Is there a gap in a qubit chain with the moves 001 ↔ 010 and 101 ↔ 110?

Each site of an infinite chain has the states |0⟩, |1⟩, and H = Σhᵢ, where hᵢ acts on 3 consecutive sites as P₁ + P₂ + (1/2)P₃, with orthogonal projectors on
P₁: 3|001⟩ − |010⟩
P₂: 3|101⟩ − |110⟩
P₃: the span of |011⟩, |100⟩, |111⟩
Bound Δ, the infimum of the positive spectrum over all finite defects and domain walls between zero-energy states.

All bounds are rounded outwards (lower ones down, upper ones up). The percentage width comes from the printed bounds, as does the percentage after “at least”, which is rounded down.

The moves conserve the count N(1). Up to period 3, the repeating pattern on which no term acts is 0.

Upper bounds. H maps a finite defect in such patterns only to other shapes and positions of it, and any positive level among these is at least Δ (z is the Bloch phase per step, tried at ±1). A search of hundreds of defects for low levels gave this example:
- …000 1 000… only hops, in steps of 1. On it 10H = 15 − 3z − 3z⁻¹. At z = 1 this is 9/10.

On 4 sites, h₁+h₂ splits the strings on which it acts into connected classes:
0001 0010 0100: [[9,−3,0], [−3,10,−3], [0,−3,6]]/10, characteristic polynomial 200x³ − 500x² + 372x − 81, eigenvalues 0.391, 0.777, 1.33
0011 0101 0110 (and 2 more with this spectrum): [[14,−3,0], [−3,10,−3], [0,−3,6]]/10, characteristic polynomial (x − 1)(50x² − 100x + 33), eigenvalues (10 − √34)/10, 1, (10 + √34)/10
0111 (and 1 more with this spectrum): 1
1000: 1/2

On 5 sites, h₁+h₂+h₃ has these lowest classes:
00001 00010 00100 01000: [[9,−3,0,0], [−3,10,−3,0], [0,−3,15,−3], [0,0,−3,6]]/10, characteristic polynomial 400x⁴ − 1600x³ + 2208x² − 1242x + 243, eigenvalues 0.477, 0.635, 1.16, 1.73
00011 00101 00110 01001 01010 01100: [[14,−3,0,0,0,0], [−3,19,−3,−3,0,0], [0,−3,15,0,−3,0], [0,−3,0,15,−3,0], [0,0,−3,−3,11,−3], [0,0,0,0,−3,11]]/10, eigenvalues 0.644, 1.11, 1.30, 3/2, …
00111 01011 01101 01110 (and 1 more with this spectrum): [[19,−3,0,0], [−3,15,−3,0], [0,−3,15,−3], [0,0,−3,11]]/10, characteristic polynomial 400x⁴ − 2400x³ + 5228x² − 4884x + 1647, eigenvalues 0.893, 1.25, 1.75, 2.11
10000: 1/2
10001 10010 10100 11000: [[14,−3,0,0], [−3,15,−3,0], [0,−3,15,−3], [0,0,−3,6]]/10, characteristic polynomial (2x − 1)(2x − 3)(100x² − 300x + 207), eigenvalues 1/2, (15 − 3√2)/10, 3/2, (15 + 3√2)/10
10011 10101 10110 11001 11010 11100: [[19,−3,0,0,0,0], [−3,19,−3,−3,0,0], [0,−3,15,0,−3,0], [0,−3,0,15,−3,0], [0,0,−3,−3,11,−3], [0,0,0,0,−3,11]]/10, characteristic polynomial (2x − 3)²(25x² − 75x + 38)(25x² − 75x + 53), eigenvalues (15 − √73)/10, (15 − √13)/10, 3/2 (×2), (15 + √13)/10, …

A short certificate, checked exactly, is M = 0.6{h₁,h₂} + 0.4{h₂,h₃} + {h₁,h₃} + ΣᵢΣ_P aᵢ(P) g(P) Pᵢ ≥ 0, where h = Σg(P) P:
projector | g | a₁, a₂, a₃ | g − Σa
P₁ | 1 | −0.4, 0.4, 0.12 | 0.88
P₂ | 1 | −0.3, 0.6, −0.18 | 0.88
P₃ | 1/2 | 0.01, 0.2, −0.59 | 0.88
The anticommutators have total weight 1 at each distance up to 2, as in H², and farther terms commute and have products ≥ 0. So the translates of M add up to at most H² − 0.88H, and Δ ≥ 0.88.

Lower bounds. Let εₘ be the least nonzero level of m consecutive terms with open ends. Terms more than 2 apart commute, so their products are ≥ 0, and ‖h‖ ≤ 1. Squaring the block and adding its translates, as Knabe did, then gives Δ ≥ (mεₘ − 2²)/(m − 2). Gosset and Mozgunov's weights j(m + 1 − j) on the terms give (275/252)(ε₉ − 123/275) at m = 9. More flexibly, a semidefinite program makes Σᵢⱼhᵢhⱼ/(m − |i − j|) − γΣhᵢ/m + Y⊗1 − 1⊗Y ≥ 0 on the block, where Y acts on the excited states of m − 1 terms, within each class of strings that they connect. Over all translates Y cancels and only distant products are missing, so H² ≥ γH and Δ ≥ γ.
m | largest matrix | εₘ ≥ | in the class of | Knabe | Gosset–Mozgunov | unknowns in Y | γ | seconds
3 | 6 | 0.4771 | 00001 | none | none | 27 | 0.899999 | 0.06
4 | 10 | 0.4967 | 000001 | none | none | – | not run | 0.01
5 | 20 | 0.4996 | 0000001 | none | none | – | not run | 0.02
6 | 35 | 0.4999 | 00000001 | none | none | – | not run | 0.02
7 | 70 | 0.4999 | 000000001 | none | none | – | not run | 0.04
8 | 126 | 0.4999 | 0000000001 | none | none | – | not run | 0.09
9 | 252 | 0.4999 | 00000000001 | 0.0713 | 0.0574 | – | not run | 0.3

What mattered at m = 3. Each version of that inequality is limited by a worst block state (uncertified), whose products at distance 0, 1, … add up to about the best γ, in units of its energy. With Y = 0 it has <1, 76, 24% of its energy on successive terms, whereas Y forces equal shares.
version | % of its energy in the leading parts of h | products by distance | γ
Y = 0 | P₃: 57, P₁: 43 | 0.716, −0.307, 0.032 | 0.440
full | P₃: 56, P₁: 44 | 0.722, −0.489, 0.667 | 0.899999

So 0.899999 ≤ Δ ≤ 9/10, a width of under 0.001% of the upper bound. The level ε₉ ≤ 0.5000, with ≈0, 89, 10, 1, <1, ≈0, ≈0, ≈0, ≈0% of its energy on successive terms, lies at least 44% below Δ: the ends put it inside the bulk gap.